Pair creation of bosons on a triangle with three tails

The a are boson annihilation operators. Enclose the lowest eigenvalue E₀ of
  (a) H = 20a₁†a₁ + 20a₂†a₂ + 20a₃†a₃ + 20a₄†a₄ + 20a₅†a₅ + 20a₆†a₆ + (3a₁a₂ + 3a₁a₃ + 4a₁a₄ + 3a₂a₃ + 4a₂a₅ + 4a₃a₆ + h.c.)
  (b) H = 8a₁†a₁ + 8a₂†a₂ + 8a₃†a₃ + 7a₄†a₄ + 7a₅†a₅ + 7a₆†a₆ + (2a₁a₂ + 2a₁a₃ + 2a₁a₄ + 2a₂a₃ + 2a₂a₅ + 2a₃a₆ + h.c.)
  (c) H = 7a₁†a₁ + 7a₂†a₂ + 7a₃†a₃ + 10a₄†a₄ + 10a₅†a₅ + 10a₆†a₆ + (2a₁a₂ + 2a₁a₃ + 2a₁a₄ + 2a₂a₃ + 2a₂a₅ + 2a₃a₆ + h.c.)

Bounds are rounded outwards (lower ones down, upper ones up). Percentages come from the rounded numbers as printed.

(a) Write |A|² for A†A, and share each pair term between the squares of its two sites:
  |38a₁ + 3a₂† + 3a₃† + 4a₄†|² = 34 + 1444a₁†a₁ + 9a₂†a₂ + 9a₃†a₃ + 16a₄†a₄ + (114a₁a₂ + 114a₁a₃ + 152a₁a₄ + 9a₃†a₂ + 12a₄†a₂ + 12a₄†a₃ + h.c.)
  |3a₁† + 38a₂ + 3a₃† + 4a₅†|² = 34 + 9a₁†a₁ + 1444a₂†a₂ + 9a₃†a₃ + 16a₅†a₅ + (114a₁a₂ + 9a₃†a₁ + 12a₅†a₁ + 114a₂a₃ + 152a₂a₅ + 12a₅†a₃ + h.c.)
  |3a₁† + 3a₂† + 38a₃ + 4a₆†|² = 34 + 9a₁†a₁ + 9a₂†a₂ + 1444a₃†a₃ + 16a₆†a₆ + (9a₂†a₁ + 114a₁a₃ + 12a₆†a₁ + 114a₂a₃ + 12a₆†a₂ + 152a₃a₆ + h.c.)
  |2a₁† + 19a₄|² = 4 + 4a₁†a₁ + 361a₄†a₄ + (38a₁a₄ + h.c.)
  |2a₂† + 19a₅|² = 4 + 4a₂†a₂ + 361a₅†a₅ + (38a₂a₅ + h.c.)
  |2a₃† + 19a₆|² = 4 + 4a₃†a₃ + 361a₆†a₆ + (38a₃a₆ + h.c.)
Subtracting these from H with weights 1/76, 1/76, 1/76, 1/19, 1/19, 1/19 leaves R, where
  76R = −150 + 42a₁†a₁ + 42a₂†a₂ + 42a₃†a₃ + 60a₄†a₄ + 60a₅†a₅ + 60a₆†a₆ − (9a₂†a₁ + 9a₃†a₁ + 12a₅†a₁ + 12a₆†a₁ + 9a₃†a₂ + 12a₄†a₂ + 12a₆†a₂ + 12a₄†a₃ + 12a₅†a₃ + h.c.).
Its quadratic part is diagonally dominant, hence nonnegative, so E₀ ≥ −75/38 ≥ −1.9737.

For an upper bound, take (12 − a₁†a₂† − a₁†a₃† − a₁†a₄† − a₂†a₃† − a₂†a₅† − a₃†a₆†)|0⟩. With amplitudes v₀ and vᵢⱼ, pair couplings g and frequencies ω, the energy is 2v₀Σ gᵢⱼvᵢⱼ + Σ (ωᵢ + ωⱼ)vᵢⱼ² over the squared norm. So ⟨H⟩ = [24·(−21) + 40 + 40 + 40 + 40 + 40 + 40]/150 = −1.76.

Hence −1.9737 ≤ E₀ ≤ −1.76, a gap of 12% of the trial energy's depth below the vacuum (at 0). Numerically (uncertified) E₀ ≈ −1.9290, so the upper bound has 79% of the slack.

(b) Take
  |7a₁ + a₂† + a₃† + a₄†|² = 3 + 49a₁†a₁ + a₂†a₂ + a₃†a₃ + a₄†a₄ + (7a₁a₂ + 7a₁a₃ + 7a₁a₄ + a₃†a₂ + a₄†a₂ + a₄†a₃ + h.c.)
  |a₁† + 7a₂ + a₃† + a₅†|² = 3 + a₁†a₁ + 49a₂†a₂ + a₃†a₃ + a₅†a₅ + (7a₁a₂ + a₃†a₁ + a₅†a₁ + 7a₂a₃ + 7a₂a₅ + a₅†a₃ + h.c.)
  |a₁† + a₂† + 7a₃ + a₆†|² = 3 + a₁†a₁ + a₂†a₂ + 49a₃†a₃ + a₆†a₆ + (a₂†a₁ + 7a₁a₃ + a₆†a₁ + 7a₂a₃ + a₆†a₂ + 7a₃a₆ + h.c.)
  |a₁† + 6a₄|² = 1 + a₁†a₁ + 36a₄†a₄ + (6a₁a₄ + h.c.)
  |a₂† + 6a₅|² = 1 + a₂†a₂ + 36a₅†a₅ + (6a₂a₅ + h.c.)
  |a₃† + 6a₆|² = 1 + a₃†a₃ + 36a₆†a₆ + (6a₃a₆ + h.c.)
Subtracting these from H with weights 1/7, 1/7, 1/7, 1/6, 1/6, 1/6 leaves R, where
  42R = −75 + 23a₁†a₁ + 23a₂†a₂ + 23a₃†a₃ + 36a₄†a₄ + 36a₅†a₅ + 36a₆†a₆ − (6a₂†a₁ + 6a₃†a₁ + 6a₅†a₁ + 6a₆†a₁ + 6a₃†a₂ + 6a₄†a₂ + 6a₆†a₂ + 6a₄†a₃ + 6a₅†a₃ + h.c.).
The quadratic part of 42R is |−a₂ − a₃ + 6a₄|² + |−a₁ − a₃ + 6a₅|² + (7/3)|−a₁ − a₂ + 3a₃|² + |−a₁ − a₂ + 6a₆|² + (14/3)|2a₁ − a₂|² + 14|a₂|², so E₀ ≥ −25/14 ≥ −1.7858.

For an upper bound, take (8 − a₁†a₂† − a₁†a₃† − a₁†a₄† − a₂†a₃† − a₂†a₅† − a₃†a₆†)|0⟩. So ⟨H⟩ = [16·(−12) + 16 + 16 + 15 + 16 + 15 + 15]/70 = −99/70 ≤ −1.4142.

Hence −1.7858 ≤ E₀ ≤ −1.4142, a gap of 26% of the trial energy's depth below the vacuum (at 0). Numerically E₀ ≈ −1.6717, so the upper bound has 69% of the slack.

(c) Take
  |6a₁ + a₂† + a₃† + a₄†|² = 3 + 36a₁†a₁ + a₂†a₂ + a₃†a₃ + a₄†a₄ + (6a₁a₂ + 6a₁a₃ + 6a₁a₄ + a₃†a₂ + a₄†a₂ + a₄†a₃ + h.c.)
  |a₁† + 6a₂ + a₃† + a₅†|² = 3 + a₁†a₁ + 36a₂†a₂ + a₃†a₃ + a₅†a₅ + (6a₁a₂ + a₃†a₁ + a₅†a₁ + 6a₂a₃ + 6a₂a₅ + a₅†a₃ + h.c.)
  |a₁† + a₂† + 6a₃ + a₆†|² = 3 + a₁†a₁ + a₂†a₂ + 36a₃†a₃ + a₆†a₆ + (a₂†a₁ + 6a₁a₃ + a₆†a₁ + 6a₂a₃ + a₆†a₂ + 6a₃a₆ + h.c.)
  |a₁† + 9a₄|² = 1 + a₁†a₁ + 81a₄†a₄ + (9a₁a₄ + h.c.)
  |a₂† + 9a₅|² = 1 + a₂†a₂ + 81a₅†a₅ + (9a₂a₅ + h.c.)
  |a₃† + 9a₆|² = 1 + a₃†a₃ + 81a₆†a₆ + (9a₃a₆ + h.c.)
Subtracting these from H with weights 1/6, 1/6, 1/6, 1/9, 1/9, 1/9 leaves R, where
  18R = −33 + 10a₁†a₁ + 10a₂†a₂ + 10a₃†a₃ + 15a₄†a₄ + 15a₅†a₅ + 15a₆†a₆ − (3a₂†a₁ + 3a₃†a₁ + 3a₅†a₁ + 3a₆†a₁ + 3a₃†a₂ + 3a₄†a₂ + 3a₆†a₂ + 3a₄†a₃ + 3a₅†a₃ + h.c.).
The quadratic part of 18R is (3/5)|−a₂ − a₃ + 5a₄|² + (3/5)|−a₁ − a₃ + 5a₅|² + (3/5)|−a₁ − a₂ + 5a₆|² + (1/55)|22a₁ − 9a₂ − 9a₃|² + (31/715)|13a₂ − 9a₃|² + (248/65)|a₃|², so E₀ ≥ −11/6 ≥ −1.8334.

For an upper bound, take (8 − a₁†a₂† − a₁†a₃† − a₁†a₄† − a₂†a₃† − a₂†a₅† − a₃†a₆†)|0⟩. So ⟨H⟩ = [16·(−12) + 14 + 14 + 17 + 14 + 17 + 17]/70 = −99/70 ≤ −1.4142.

Hence −1.8334 ≤ E₀ ≤ −1.4142, a gap of 30% of the trial energy's depth below the vacuum (at 0). Numerically E₀ ≈ −1.7063, so the upper bound has 70% of the slack.